Barta's rule for hard-core bosons on a pentagon

The bonds ⟨ij⟩ are 1–2, 1–5, 2–3, 3–4, 4–5. N bosons, at most one to a site, have H = Σ [V nᵢnⱼ + t(bᵢ†bⱼ + bⱼ†bᵢ)]. Does Barta's rule, that E₀ ≥ min Hψ/ψ for positive ψ, apply to the lowest level E₀ of the sector named? Enclose that level.
  (a) N = 2; t = 2; V = 1; even under the site swap (1 2)(3 5)
  (b) N = 2; t = 1; V = −1; even under the site swap (1 2)(3 5)

Bounds are rounded outwards (lower ones down, upper ones up). Percentages come from the rounded numbers as printed.

(a) The amplitudes (with their weights) are ψ₁ on 11000 (1), ψ₂ on 10100 (2), ψ₃ on 10010 (2), ψ₄ on 10001 (2), ψ₅ on 00110 (2), ψ₆ on 00101 (1). The weight w counts the configurations that share an amplitude, up to a sign. H is symmetric for the squared norm Σ wψ², and ⟨H⟩ = Σ wψ(Hψ)/Σ wψ². Now
  (Hψ)₁ = ψ₁ + 4ψ₂
  (Hψ)₂ = 2ψ₁ + 2ψ₃ + 2ψ₄ + 2ψ₆
  (Hψ)₃ = 2ψ₂ + 2ψ₃ + 2ψ₄ + 2ψ₅
  (Hψ)₄ = 2ψ₂ + 2ψ₃ + ψ₄
  (Hψ)₅ = 2ψ₃ + ψ₅ + 2ψ₆
  (Hψ)₆ = 4ψ₂ + 4ψ₅
The rule needs every off-diagonal element of H to be negative or zero. Around ψ₃ → ψ₂ → ψ₄ → ψ₃ the elements are 2, 2, 2. An odd number are positive, and changing the signs of amplitudes keeps the elements' product. So they cannot all be made negative, and the rule does not apply.

For an upper bound, ψ = (5, −8, 3, 2, −4, 10) has Hψ = (−27, 40, −14, −8, 22, −48) and ⟨H⟩ = (−135 − 640 − 84 − 32 − 176 − 480)/(25 + 128 + 18 + 8 + 32 + 100) = −1547/311 ≤ −4.9742. Yet (2, 3, 3, 2, 2, 3) goes to (14, 20, 20, 14, 14, 20), from which the rule would give the false E₀ ≥ 20/3.

Making every off-diagonal element negative can only lower E₀, as replacing ψ by |ψ| shows, and then the rule holds. That matrix maps (7, 11, 6, 6, 6, 12) to (−37, −62, −34, −28, −30, −68), so E₀ ≥ −17/3 ≥ −5.6667. Completing squares keeps the signs:
  ⟨ψ|H + 5|ψ⟩ = (2/3)(3ψ₁ + 2ψ₂)² + (4/3)(ψ₂ + ψ₃ + 3ψ₄)² + (4/3)(ψ₃ + 3ψ₅ + ψ₆)² + (2/27)(9ψ₂ + 4ψ₃ + 6ψ₆)² + (1/81)(−28ψ₃ + 9ψ₆)² + (38/81)ψ₃² ≥ 0,
so E₀ ≥ −5.

Hence −5 ≤ E₀ ≤ −4.9742, a gap of 0.52% of the trial energy's depth below the best unsymmetrized configuration (at 0). Numerically (uncertified) E₀ ≈ −4.9856, so the lower bound has 56% of the slack.

(b) Now
  (Hψ)₁ = −ψ₁ + 2ψ₂
  (Hψ)₂ = ψ₁ + ψ₃ + ψ₄ + ψ₆
  (Hψ)₃ = ψ₂ + ψ₃ + ψ₄ + ψ₅
  (Hψ)₄ = ψ₂ + ψ₃ − ψ₄
  (Hψ)₅ = ψ₃ − ψ₅ + ψ₆
  (Hψ)₆ = 2ψ₂ + 2ψ₅
Around ψ₃ → ψ₂ → ψ₄ → ψ₃ the elements are 1, 1, 1, so again the rule does not apply.

For an upper bound, ψ = (7, −7, 3, 2, −6, 9) has Hψ = (−21, 21, −8, −6, 18, −26) and ⟨H⟩ = (−147 − 294 − 48 − 24 − 216 − 234)/(49 + 98 + 18 + 8 + 72 + 81) = −963/326 ≤ −2.9539. Yet (1, 2, 2, 1, 1, 2) goes to (3, 6, 6, 3, 3, 6), from which the rule would give the false E₀ ≥ 3.

With its off-diagonal elements made negative, H maps (9, 10, 6, 7, 8, 11) to (−29, −33, −19, −23, −25, −36), so E₀ ≥ −33/10 = −3.3. Better,
  ⟨ψ|H + 3|ψ⟩ = 2(ψ₁ + ψ₂)² + (ψ₂ + ψ₃ + 2ψ₄)² + (ψ₃ + 2ψ₅ + ψ₆)² + (1/2)(2ψ₂ − ψ₃ + 2ψ₆)² + (ψ₂ + 2ψ₃)² + (3/2)ψ₃² ≥ 0,
so E₀ ≥ −3.

Hence −3 ≤ E₀ ≤ −2.9539, a gap of 2.4% of the trial energy's depth below the best unsymmetrized configuration (at −1). Numerically E₀ ≈ −2.9563, so the lower bound has 95% of the slack.